Choosing operators to bound an observable: two B–O π bonds and one lone pair of metaboric acid

Metaboric acid (BHO₂, SMILES OB=O, with its heavy atoms numbered from the left). It lies in the xy plane. Bond lengths in Å: B–O3 1.20. We keep 6 electrons in 5 localized RHF/6-31G orbitals, and freeze the other 16. Filled in the mean field: 1 = sp(O3), 2 = πz(B–O3), 3 = π(B–O3). Empty: 4 = π*(B–O3), 5 = πz*(B–O3).

Let a_p and b_p remove an up and a down electron from orbital p, and E_pq = a_p†a_q + b_p†b_q. Then H = Σ h_pq E_pq + ½ Σ (pq|rs) (E_pq E_rs − δ_qr E_ps) is defined by these rounded integrals, with h_pq = h_qp and (pq|rs) = (qp|rs) = (rs|pq). Any others are set to zero. That can drop small repulsion integrals, apart from their mean field, which we add to h. With that and the rounding, this H is only a model of the active space. Energies are in millihartree.
h11 = −3978, h22 = −3508, h33 = −3477, h44 = −2186, h55 = −2133, h13 = −1, h14 = −17, h25 = 675, h34 = 697
(11|11) = 870, (11|22) = 638, (11|33) = 630, (11|44) = 423, (11|55) = 411, (22|22) = 647, (22|33) = 584, (22|44) = 434, (22|55) = 454, (33|33) = 634, (33|44) = 463, (33|55) = 425, (44|44) = 477, (44|55) = 435, (55|55) = 471
(12|12) = 68, (13|13) = 66, (14|14) = 34, (15|15) = 32, (23|23) = 28, (24|24) = 11, (25|25) = 110, (34|34) = 117, (35|35) = 11, (45|45) = 19
(11|14) = 6, (11|25) = −182, (11|34) = −186, (22|14) = 3, (22|25) = −136, (22|34) = −121, (33|14) = 2, (33|25) = −113, (33|34) = −135, (44|25) = −8, (44|34) = −2, (55|25) = 3, (55|34) = −3
(12|15) = −41, (13|14) = −42, (14|25) = −2, (14|34) = −2, (23|24) = −10, (23|35) = −9, (23|45) = 14, (24|35) = 11, (24|45) = 3, (25|34) = 92, (35|45) = 3

E₀ is the lowest energy of this finite-basis H for 6 electrons with total spin 0. ⟨H⟩ is linear in the moments γ_pq = ⟨E_pq⟩ and Γ(pq|rs) = ⟨E_pq E_rs⟩ − δ_qr γ_ps, the spin-free one- and two-electron reduced density matrices (RDMs). As H is real, we can take the state to be real, with γ_pq = γ_qp and Γ(pq|rs) = Γ(rs|pq) = Γ(qp|sr). Minimizing ⟨H⟩ over all values of the moments that meet a chosen set of necessary conditions is a semidefinite program, and gives a lower bound (the variational 2-RDM method, or bootstrap).

Our operators are the excitations E_pq, the triplet excitations M_pq = √6 b_p†a_q, the singlet pairs S_pq = b_q a_p + b_p a_q, the triplet pairs T_pq = √6 a_q a_p, the hole pairs S† and T†, and c_p = √2 a_p and c†. The square roots only clear fractions. Averaging a state over all directions of its spin leaves γ and Γ unchanged, so we always do so, for trial states too. Then γ and Γ determine the averages of our operators' products. Normal ordering gives
⟨E_pq†E_rs⟩ = δ_pr γ_qs + Γ(qp|rs)
⟨M_pq†M_rs⟩ = 3δ_pr γ_qs − Γ(qp|rs) − 2Γ(qs|rp)
⟨T_pq†T_rs⟩ = Γ(pr|qs) − Γ(ps|qr)
For holes, add 2δ_pq w_rs + 2δ_rs w_pq − δ_ps w_rq − δ_rq w_ps to each Γ(pq|rs), where w = δ − γ.

The N-representability conditions that we impose are:
- Sum rules, two for the number of electrons and one for the total spin: Σ γ_pp = 6, Σ_r Γ(pq|rr) = 5γ_pq and Σ_r Γ(pr|rq) = −γ_pq.
- Box bounds: 0 ≤ γ_pp ≤ 2, 0 ≤ Γ(pp|qq) ≤ 4, and any other γ is within ±1 and Γ within ±2.
- ⟨A†A⟩ ≥ 0 for each single operator A above.
- The square O†O has ⟨O†O⟩ ≥ 0 for every real combination O of the operators in a chosen basis, so that their moment matrix ⟨A†B⟩ is positive semidefinite. It has a block for each type of operator, and the constant 1 counts as type E. Complete blocks give the P (S, T), Q (S†, T†) and G (E, M) conditions.

This H is small enough to diagonalize, so we do that first. To make a trial state, we take the main kets of the exact lowest state, and optimize and round their amplitudes. This trial state, which we don't normalize, gives an upper bound. In its kets, pq creates the singlet pair a_p†b_q† + a_q†b_p†, and pp creates a_p†b_p†.
ψ = 500|11 22 33⟩ − 48|11 22 44⟩ − 44|11 33 55⟩ − 29|11 25 34⟩ + 15|11 25 33⟩ + 13|11 22 34⟩ + 9|11 25 44⟩ + 9|11 34 55⟩ − 8|22 33 44⟩ − 8|22 33 55⟩ + 6|11 23 45⟩ − 4|11 22 55⟩ − 4|11 33 44⟩ + 3|11 44 55⟩
Its energy is U ≈ −12735.884, and its correlation energy, counted from its first ket, is 45. The orbitals hold 2.00, 1.97, 1.96, 0.04 and 0.04 electrons, each rounded separately. By the gap we mean U minus the lower bound, and by a gain or loss a rise or fall of the lower bound. We also solve with complete blocks beforehand, and use that bound and E₀ to judge our progress and decide when to stop.

We want to bound X = Γ(25|25) in the lowest state with this number and spin. It is twice the amplitude for moving a pair between orbitals 2 and 5, and is −0.169 in ψ. That lowest state has ⟨H⟩ ≤ U, so we add that to the conditions, and find the least and the greatest X that they allow. We start from 25 operators, and add 14 by a greedy search for the energy's bound. That gives this basis:
Complete blocks: S, T
Block E: E34, E43, E52
Block M: M12, M13, M14, M15
Block S†: S11†, S22†, S25†, S33†, S34†, S44†, S55†

We first find the interval that complete blocks allow, so that we can stop if ours gets nearly as narrow. At each step we look for single operators or groups of up to three that would rule out the solution at either end, and shortlist them by cheap estimates that use ψ. We try each candidate by solving for both ends again, and keep the one that narrows the interval most per operator. Those that we show or work through are picked afterwards: the winner, the best for each end and for the energy, and a sample that favours the better ones. We give each with the lowest eigenvalue that its block would have at each end's solution, and with what it would gain for the energy's own lower bound. The ends are rounded outwards, and their rises and falls follow from the rounded ends. Choices are made before rounding, and ties or very near ties are broken arbitrarily. Gains, losses and computed bounds follow from the rounded gaps, so a very small gain or loss shows as zero. Moments, matrix entries, weights and other diagnostics are each rounded from unrounded values, so they can disagree in the last digits, or show as zero when small. Numbers are computed in floating point unless they are called proved. Proved bounds are also rounded outwards, and the proof rounds U up. By the minimizer we mean the optimal moments, taken near their analytic centre if they aren't unique.

Step 1. Now −0.775 ≤ X ≤ 0.276, and the gap is 62.7. We try 22 candidates, and show 6.
The solution with the least X has Γ(25|34) = −0.71 (−0.24 in ψ; coefficient 184 in ⟨H⟩, counting every term with this moment) and Γ(25|25) = −0.77 (−0.17 in ψ; coefficient 110 in ⟨H⟩). For A = E25, B = E34, C = E52 and D = E43,
⟨A†A⟩ = γ55 + Γ(25|52) = 0.46
⟨A†B⟩ = Γ(25|43) = −0.14, ⟨B†B⟩ = γ44 + Γ(34|43) = 0.43
⟨A†C⟩ = Γ(25|25) = −0.77, ⟨B†C⟩ = Γ(25|34) = −0.71, ⟨C†C⟩ = γ22 + Γ(25|52) = 1.73
⟨A†D⟩ = Γ(25|34) = −0.71, ⟨B†D⟩ = Γ(34|34) = −0.45, ⟨C†D⟩ = Γ(25|43) = −0.14, ⟨D†D⟩ = γ33 + Γ(34|43) = 1.90
So O = A + 0.9B + 0.7C + 0.5D has ⟨O†O⟩ = −1.3, against 0.73 in ψ.
add | eigenvalue at the least X | at the greatest | rise of the least X | fall of the greatest | gain for the energy
E11 | −0.14 | −0.090 | 0.018 | 0.034 | 6.6
E13 | −0.53 | −0.018 | 0.001 | 0.000 | 0.2
E25 | −0.51 | −0.20 | 0.117 | 0.130 | 25.7
M32 | −2.4 | −2.3 | 0.002 | 0.001 | 0.3
M34 | −0.82 | −0.038 | 0.002 | 0.000 | 0.1
T12†, T23† | −1.0 | −1.7 | 0.001 | 0.001 | 0.3
We keep E25, which moves an electron from πz*(B–O3) to πz(B–O3).

Step 2. Now −0.658 ≤ X ≤ 0.146, and the gap is 37.0. We try 23 candidates, and show 8.
The solution with the greatest X has Γ(11|13) = −1.01 (0.00 in ψ; coefficient 0 in ⟨H⟩), γ11 = 1.98, γ13 = −0.07, γ33 = 1.91, Γ(11|11) = 1.98, Γ(11|33) = 3.80 and Γ(13|31) = −1.90. For O = M11 − M13,
⟨O†O⟩ = [3γ11 − 3Γ(11|11)] + [3γ33 − 2Γ(11|33) − Γ(13|31)] − 2[3γ13 − 3Γ(11|13)] = 0.00 + 0.03 − 5.64 = −5.61, against less than 0.01 in ψ.
add | at the least | at the greatest | rise | fall | energy
1 | −0.18 | −0.091 | 0.120 | 0.065 | 17.2
E22 | −0.34 | −0.12 | 0.135 | 0.051 | 15.5
E31 | −0.72 | −0.29 | 0.005 | 0.002 | 0.3
E33 | −0.27 | −0.13 | 0.057 | 0.072 | 13.8
M11 | −1.4 | −2.9 | 0.007 | 0.008 | 1.3
M11, M31 | −2.2 | −4.2 | 0.013 | 0.013 | 2.5
M25 | −1.1 | −0.65 | 0.001 | 0.001 | 0.1
T12†, T35† | −1.5 | −0.54 | 0.007 | 0.002 | 0.4
We keep E22, which counts the electrons in πz(B–O3).

Step 3. Now −0.523 ≤ X ≤ 0.095, and the gap is 21.54. We try 23 candidates, and show 6.
The solution with the least X has Γ(34|55) = −0.154 (−0.02 in ψ; coefficient −6 in ⟨H⟩), Γ(34|34) = −0.37 (−0.18 in ψ; coefficient 117 in ⟨H⟩), γ33 = 1.91, γ44 = 0.123, γ55 = 0.17, Γ(34|43) = 0.000 and Γ(55|55) = 0.16. For O = E34 + 0.5 E55 + 0.2 E43,
⟨O†O⟩ = [γ44 + Γ(34|43)] + 0.25[γ55 + Γ(55|55)] + 0.04[γ33 + Γ(34|43)] + 1.2Γ(34|55) + 0.4Γ(34|34) = 0.123 + 0.083 + 0.076 − 0.185 − 0.148 = −0.051, against 0.052 in ψ.
add | at the least | at the greatest | rise | fall | energy
E31 | −1.1 | −0.28 | 0.014 | 0.007 | 1.85
E33 | −0.045 | −0.23 | 0.009 | 0.031 | 2.13
E44 | −0.078 | −0.029 | 0.080 | 0.040 | 7.59
E55 | −0.083 | −0.036 | 0.067 | 0.047 | 7.74
T12†, T35† | −1.3 | −0.24 | 0.010 | 0.001 | 0.83
T13†, T14† | −0.63 | −0.55 | 0.032 | 0.027 | 4.07
We keep E44, which counts the electrons in π*(B–O3).

Step 4. Now −0.443 ≤ X ≤ 0.055, and the gap is 13.95. We try 23 candidates, and show 8.
The solution with the least X has Γ(34|55) = −0.099 (−0.02 in ψ; coefficient −6 in ⟨H⟩), Γ(34|34) = −0.281 (−0.18 in ψ; coefficient 117 in ⟨H⟩), γ33 = 1.95, γ44 = 0.058, γ55 = 0.13, Γ(34|43) = 0.010 and Γ(55|55) = 0.11. For O = E34 + 0.4 E55 + 0.2 E43,
⟨O†O⟩ = [γ44 + Γ(34|43)] + 0.16[γ55 + Γ(55|55)] + 0.04[γ33 + Γ(34|43)] + 0.96Γ(34|55) + 0.4Γ(34|34) = 0.068 + 0.038 + 0.078 − 0.095 − 0.112 = −0.023, against 0.052 in ψ.
add | at the least | at the greatest | rise | fall | energy
1 | −0.041 | −0.094 | 0.011 | 0.042 | 3.34
E11 | −0.26 | −0.31 | 0.033 | 0.033 | 4.86
E13, E33 | −1.8 | −0.75 | 0.033 | 0.038 | 3.23
E33 | −0.11 | −0.20 | 0.020 | 0.031 | 2.69
E41 | −0.033 | −0.041 | 0.009 | 0.001 | 0.23
E55 | −0.040 | −0.023 | 0.040 | 0.028 | 2.82
M22 | −0.71 | −2.4 | 0.008 | 0.005 | 0.80
M22, M31, M33 | −3.3 | −4.1 | 0.014 | 0.013 | 1.41
We keep E55, which counts the electrons in πz*(B–O3).

Step 5. Now −0.403 ≤ X ≤ 0.027, and the gap is 11.13. We try 24 candidates, and show 8.
The solution with the greatest X has Γ(11|34) = 0.42 (0.06 in ψ; coefficient −372 in ⟨H⟩), γ11 = 1.99, γ22 = 1.97, γ44 = 0.06, Γ(11|11) = 1.99, Γ(11|22) = 3.93, Γ(22|22) = 1.95, Γ(22|34) = 0.10 and Γ(34|43) = 0.02. For O = E34 − 0.8 E11 + 0.7 E22,
⟨O†O⟩ = [γ44 + Γ(34|43)] + 0.64[γ11 + Γ(11|11)] + 0.49[γ22 + Γ(22|22)] − 1.6Γ(11|34) + 1.4Γ(22|34) − 1.12Γ(11|22) = 0.08 + 2.55 + 1.92 − 0.67 + 0.14 − 4.40 = −0.38, against 0.14 in ψ.
add | at the least | at the greatest | rise | fall | energy
1 | −0.070 | −0.078 | 0.032 | 0.042 | 4.22
E11 | −0.28 | −0.27 | 0.048 | 0.050 | 5.10
E33 | −0.14 | −0.12 | 0.032 | 0.032 | 3.13
M21, M23, M32 | −3.4 | −3.2 | 0.010 | 0.004 | 0.96
M22 | −1.1 | −1.2 | 0.006 | 0.008 | 0.80
M31, M33 | −3.1 | −1.8 | 0.005 | 0.003 | 0.43
M35 | −0.68 | −0.48 | 0.000 | 0.000 | 0.03
S13† | −1.9 | −1.3 | 0.007 | 0.006 | 0.64
We keep E11, which counts the electrons in sp(O3).

Step 6. Now −0.355 ≤ X ≤ −0.023, and the gap is 6.03. We try 22 candidates, and show 9.
The solution with the least X has Γ(14|44) = 0.012 (0.000 in ψ; coefficient 0 in ⟨H⟩) and Γ(44|44) = 0.039 (0.020 in ψ). For A = M14 and B = M44,
⟨A†A⟩ = 3γ44 − 2Γ(11|44) − Γ(14|41) = 0.009
⟨A†B⟩ = −3Γ(14|44) = −0.035, ⟨B†B⟩ = 3γ44 − 3Γ(44|44) = 0.024
So O = A + 0.8B has ⟨O†O⟩ = −0.032, against 0.036 in ψ.
add | at the least | at the greatest | rise | fall | energy
E41 | −0.0088 | −0.013 | 0.005 | 0.000 | 0.00
M22 | −1.0 | −0.78 | 0.002 | 0.002 | 0.13
M33 | −1.0 | −1.8 | 0.003 | 0.003 | 0.14
M43 | −0.038 | −0.060 | 0.004 | 0.002 | 0.16
M44 | −0.032 | −0.012 | 0.003 | 0.001 | 0.14
M45 | −0.014 | −0.030 | 0.002 | 0.001 | 0.11
S13† | −1.6 | −1.0 | 0.008 | 0.007 | 0.45
S14† | −0.54 | −0.71 | 0.015 | 0.016 | 1.08
T12†, T23† | −1.2 | −1.7 | 0.003 | 0.003 | 0.26
We keep S14†, which puts a singlet pair into sp(O3) and π*(B–O3).

Step 7. Now −0.340 ≤ X ≤ −0.039, and the gap is 4.95. We try 24 candidates, and show 6.
The solution with the greatest X has Γ(11|13) = 1.12 (0.00 in ψ; coefficient 0 in ⟨H⟩), Γ(13|22) = −0.65 (0.00 in ψ; coefficient 0 in ⟨H⟩), γ11 = 1.99, γ22 = 1.97, Γ(11|11) = 1.99, Γ(11|22) = 3.94, Γ(13|31) = −1.95 and Γ(22|22) = 1.95. For O = E31 − 0.7 E11 + 0.7 E22,
⟨O†O⟩ = [γ11 + Γ(13|31)] + 0.49[γ11 + Γ(11|11)] + 0.49[γ22 + Γ(22|22)] − 1.4Γ(11|13) + 1.4Γ(13|22) − 0.98Γ(11|22) = 0.04 + 1.95 + 1.92 − 1.57 − 0.91 − 3.86 = −2.43, against 0.06 in ψ.
add | at the least | at the greatest | rise | fall | energy
E13 | −0.88 | −1.3 | 0.013 | 0.009 | 0.70
E14 | −0.18 | −0.20 | 0.018 | 0.014 | 0.94
E31 | −0.88 | −1.3 | 0.011 | 0.008 | 0.66
M11, M31, M33 | −5.6 | −5.0 | 0.006 | 0.007 | 0.41
M43 | −0.012 | −0.0061 | 0.002 | 0.002 | 0.11
T12†, T24† | −0.32 | −0.39 | 0.006 | 0.006 | 0.42
We keep E14, which moves an electron from π*(B–O3) to sp(O3).

Step 8. Now −0.322 ≤ X ≤ −0.053, and the gap is 4.01. We try 25 candidates, and show 6.
The solution with the least X has Γ(15|53) = 0.047 (0.00 in ψ; coefficient 0 in ⟨H⟩), Γ(55|55) = 0.057 (0.02 in ψ), γ33 = 1.960, γ55 = 0.067, Γ(11|33) = 3.914, Γ(13|31) = −1.96 and Γ(13|55) = −0.019. For O = M13 + 0.9 M55,
⟨O†O⟩ = [3γ33 − 2Γ(11|33) − Γ(13|31)] + 0.81[3γ55 − 3Γ(55|55)] − 1.8[Γ(13|55) + 2Γ(15|53)] = 0.012 + 0.024 − 0.135 = −0.099, against 0.048 in ψ.
add | at the least | at the greatest | rise | fall | energy
E31, E33 | −1.3 | −1.4 | 0.002 | 0.003 | 0.15
E41 | −0.0069 | −0.0045 | 0.005 | 0.004 | 0.28
M11 | −2.9 | −3.4 | 0.000 | 0.002 | 0.10
M23 | −0.55 | −1.3 | 0.000 | 0.000 | 0.01
M55 | −0.067 | −0.010 | 0.000 | 0.000 | 0.00
S13† | −2.7 | −2.7 | 0.003 | 0.003 | 0.24
We keep E41, which moves an electron from sp(O3) to π*(B–O3).

Step 9. Now −0.317 ≤ X ≤ −0.057, and the gap is 3.73. We try 20 candidates, and show 7.
The solution with the greatest X has Γ(23|54) = −0.028 (−0.003 in ψ; coefficient 28 in ⟨H⟩) and γ22 = 1.974 (1.965 in ψ). For A = T25† and B = T34†,
⟨A†A⟩ = 6 − 3γ22 − 3γ55 + Γ(22|55) − Γ(25|52) = 0
⟨A†B⟩ = Γ(23|54) − Γ(24|53) = −0.0063, ⟨B†B⟩ = 6 − 3γ33 − 3γ44 + Γ(33|44) − Γ(34|43) = 0
So O = A + B has ⟨O†O⟩ = −0.013, against 0.0002 in ψ.
add | at the least | at the greatest | rise | fall | energy
E13 | −0.20 | −0.49 | 0.001 | 0.000 | 0.02
E31 | −0.16 | −0.46 | 0.000 | 0.000 | 0.00
M11 | −0.65 | −1.5 | 0.000 | 0.000 | 0.01
M11, M22, M31 | −1.0 | −2.3 | 0.002 | 0.002 | 0.13
M41 | −0.0042 | −0.0027 | 0.003 | 0.002 | 0.18
M51 | −0.0027 | −0.0052 | 0.002 | 0.004 | 0.17
T25†, T34† | −0.0055 | −0.0063 | 0.000 | 0.000 | 0.02
We keep M51, which moves an electron from sp(O3) to πz*(B–O3) and flips its spin.

Step 10. Now −0.315 ≤ X ≤ −0.061, and the gap is 3.56. We try 21 candidates, and show 7.
The solution with the least X has Γ(11|34) = 0.037 (0.061 in ψ; coefficient −372 in ⟨H⟩) and Γ(13|41) = −0.009 (−0.031 in ψ; coefficient −84 in ⟨H⟩). For A = T13† and B = T14†,
⟨A†A⟩ = 6 − 3γ11 − 3γ33 + Γ(11|33) − Γ(13|31) = 0.002
⟨A†B⟩ = −3γ34 + Γ(11|34) − Γ(13|41) = −0.009, ⟨B†B⟩ = 6 − 3γ11 − 3γ44 + Γ(11|44) − Γ(14|41) = 0.002
So O = A + B has ⟨O†O⟩ = −0.014, against 0.0015 in ψ.
add | at the least | at the greatest | rise | fall | energy
E13, E31, E33 | −0.35 | −0.81 | 0.002 | 0.001 | 0.12
E31 | −0.15 | −0.45 | 0.000 | 0.000 | 0.01
M21 | −0.0020 | −0.00054 | 0.001 | 0.000 | 0.06
M41 | −0.0042 | −0.0029 | 0.003 | 0.003 | 0.22
M43 | −0.00034 | −0.00070 | 0.000 | 0.000 | 0.00
S13† | −0.53 | −1.2 | 0.002 | 0.000 | 0.07
T13†, T14† | −0.0074 | −0.0046 | 0.000 | 0.000 | 0.01
We keep M41, which moves an electron from sp(O3) to π*(B–O3) and flips its spin.

Step 11. Now −0.312 ≤ X ≤ −0.064, and the gap is 3.34. We try 22 candidates, and show 7.
The solution with the greatest X has γ25 = 0.027 (0.039 in ψ; coefficient 1350 in ⟨H⟩) and Γ(12|51) = −0.011 (−0.039 in ψ; coefficient −82 in ⟨H⟩). For A = M15, B = M12, C = M24 and D = M51,
⟨A†A⟩ = 3γ55 − 2Γ(11|55) − Γ(15|51) = 0.0103
⟨A†B⟩ = 3γ25 − 2Γ(11|25) − Γ(12|51) = −0.00495, ⟨B†B⟩ = 3γ22 − 2Γ(11|22) − Γ(12|21) = 0.0055
⟨A†C⟩ = −2Γ(12|45) − Γ(15|42) = 0.0087, ⟨B†C⟩ = −3Γ(12|42) = −0.0006, ⟨C†C⟩ = 3γ44 − 2Γ(22|44) − Γ(24|42) = 0.052
⟨A†D⟩ = −3Γ(15|15) = 0.187, ⟨B†D⟩ = −3Γ(12|15) = −0.002, ⟨C†D⟩ = −2Γ(14|25) − Γ(15|24) = −0.05, ⟨D†D⟩ = 3γ11 − 2Γ(11|55) − Γ(15|51) = 5.92
So O = A + 0.7B − 0.2C − 0.03D has ⟨O†O⟩ = −0.0016, against 0.0041 in ψ.
add | at the least | at the greatest | rise | fall | energy
E13 | −0.23 | −0.42 | 0.001 | 0.000 | 0.01
M11, M31, M33 | −1.0 | −2.0 | 0.001 | 0.001 | 0.05
M21 | −0.0015 | −0.00043 | 0.001 | 0.000 | 0.03
M24 | −0.00032 | −0.0011 | 0.000 | 0.000 | 0.00
M31 | −0.0011 | −0.0016 | 0.001 | 0.001 | 0.03
M32 | −0.15 | −0.52 | 0.000 | 0.000 | 0.00
M34 | −0.0074 | −0.010 | 0.000 | 0.000 | 0.01
We keep M31, which moves an electron from sp(O3) to π(B–O3) and flips its spin.

Step 12. Now −0.311 ≤ X ≤ −0.065, and the gap is 3.31. We try 23 candidates, and show 8.
The solution with the greatest X has Γ(11|25) = 0.049 (0.077 in ψ; coefficient −364 in ⟨H⟩) and Γ(25|34) = −0.29 (−0.24 in ψ; coefficient 184 in ⟨H⟩). For A = E25, B = E33, C = E11 and D = E43,
⟨A†A⟩ = γ55 + Γ(25|52) = 0.050
⟨A†B⟩ = Γ(25|33) = 0.092, ⟨B†B⟩ = γ33 + Γ(33|33) = 3.894
⟨A†C⟩ = Γ(11|25) = 0.049, ⟨B†C⟩ = Γ(11|33) = 3.914, ⟨C†C⟩ = γ11 + Γ(11|11) = 3.993
⟨A†D⟩ = Γ(25|34) = −0.291, ⟨B†D⟩ = Γ(33|34) = 0.054, ⟨C†D⟩ = Γ(11|34) = 0.099, ⟨D†D⟩ = γ33 + Γ(34|43) = 1.98
So O = A − 0.5B + 0.45C + 0.14D has ⟨O†O⟩ = −0.015, against 0.021 in ψ.
add | at the least | at the greatest | rise | fall | energy
E12, E32 | −0.13 | −0.20 | 0.000 | 0.000 | 0.01
M21 | −0.0024 | −0.0012 | 0.001 | 0.001 | 0.10
E12, E32, E35 | −0.17 | −0.20 | 0.006 | 0.001 | 0.07
E33 | −0.0019 | −0.017 | 0.000 | 0.000 | 0.02
M21, M23 | −0.26 | −0.77 | 0.001 | 0.001 | 0.11
M22 | −0.51 | −0.83 | 0.000 | 0.000 | 0.01
M42 | −0.000077 | −0.00032 | 0.000 | 0.000 | 0.00
T25†, T34† | −0.0034 | −0.0049 | 0.000 | 0.000 | 0.01
We keep M21, which moves an electron from sp(O3) to πz(B–O3) and flips its spin.

We have added 12 operators. We stop here, because our limited search finds no candidate that gains much per operator, though a wider one might. A greedy search for the energy's bound, in which we allow larger groups, would have added the constant, E11, E13, E14, E23, E24, E25, E44, E54, E55, S13† and S14† instead.
basis | least X | greatest X | energy's gap
chosen for X | −0.310 | −0.066 | 3.21
chosen for the energy | −0.296 | −0.068 | 3.06
complete | −0.235 | −0.119 | 0.834

For a proof, we bound H + fX from below with our basis, where 1/|f| is about the multiplier of the energy condition at each end. The certificates, rounded to rational numbers and verified in exact arithmetic, prove that in every state with this number and spin:
⟨H⟩ + 61X ≥ −12754.75, so ⟨H⟩ ≤ −12735.88 gives X ≥ −0.310.
⟨H⟩ − 52X ≥ −12732.45, so ⟨H⟩ ≤ −12735.88 gives X ≤ −0.065.
So we have proved −0.310 ≤ X ≤ −0.065 in the lowest state of this H with this number and spin. The exact state from our earlier diagonalization has X ≈ −0.169.